Symmetry sectors of spinless fermions on the complete graph of five sites

The bonds ⟨ij⟩ are 1–2, 1–3, 1–4, 1–5, 2–3, 2–4, 2–5, 3–4, 3–5, 4–5. N fermions have H = Σ [V nᵢnⱼ − t(cᵢ†cⱼ + cⱼ†cᵢ)]. Enclose the lowest eigenvalue E₀, and find its symmetry, for
  (a) N = 3; t = −1; V = 3
  (b) N = 3; t = 1; V = 4
  (c) N = 3; t = 1; V = −2

(a) Label each site by its occupation, and order the creation operators by site. A symmetry relabels them, and reordering gives a sign. Split the 10 states by their signs under the site swap (1 2)(3 4) and the site swap (1 3)(2 4). In a sector, the amplitudes of a few configurations fix the rest, and each row below gives Hψ at one of them.

Sector (+ +), on 11100: one level, 6.

Sector (+ −), on 11100, 10101, 10011: [[10, −1, 1], [−2, 9, 2], [2, 2, 9]]. Its characteristic polynomial is x³ − 28x² + 253x − 726 = (x − 11)²(x − 6). The lowest root is 6.

Sector (− +), on 11100, 11001, 10011: [[10, 1, −1], [2, 9, 2], [−2, 2, 9]]. Its polynomial is that of (+ −).

Sector (− −), on 11100, 11001, 10101: [[10, 1, −1], [2, 9, 2], [−2, 2, 9]]. Its polynomial is that of (+ −).

So E₀ = 6, in sectors (+ +), (+ −), (− +) and (− −).

(b) Split the 10 states by their signs under the site swap (1 2)(3 4) and the site swap (1 3)(2 4).

Sector (+ +), on 11100: one level, 15.

Sector (+ −), on 11100, 10101, 10011: [[11, 1, −1], [2, 12, −2], [−2, −2, 12]]. Its polynomial is x³ − 35x² + 400x − 1500 = (x − 15)(x − 10)². The lowest root is 10.

Sector (− +), on 11100, 11001, 10011: [[11, −1, 1], [−2, 12, −2], [2, −2, 12]]. Its polynomial is that of (+ −).

Sector (− −), on 11100, 11001, 10101: [[11, −1, 1], [−2, 12, −2], [2, −2, 12]]. Its polynomial is that of (+ −).

So E₀ = 10, in sectors (+ −), (− +) and (− −). Every level of the other sector is at least 5.00 higher. A bound from the fully symmetric sector alone would have been false.

(c) Split the 10 states by their signs under the site swap (1 2)(3 4) and the site swap (1 3)(2 4).

Sector (+ +), on 11100: one level, −3.

Sector (+ −), on 11100, 10101, 10011: [[−7, 1, −1], [2, −6, −2], [−2, −2, −6]]. Its polynomial is x³ + 19x² + 112x + 192 = (x + 3)(x + 8)². The lowest root is −8.

Sector (− +), on 11100, 11001, 10011: [[−7, −1, 1], [−2, −6, −2], [2, −2, −6]]. Its polynomial is that of (+ −).

Sector (− −), on 11100, 11001, 10101: [[−7, −1, 1], [−2, −6, −2], [2, −2, −6]]. Its polynomial is that of (+ −).

So E₀ = −8, in sectors (+ −), (− +) and (− −). Every level of the other sector is at least 5.00 higher. A bound from the fully symmetric sector alone would have been false.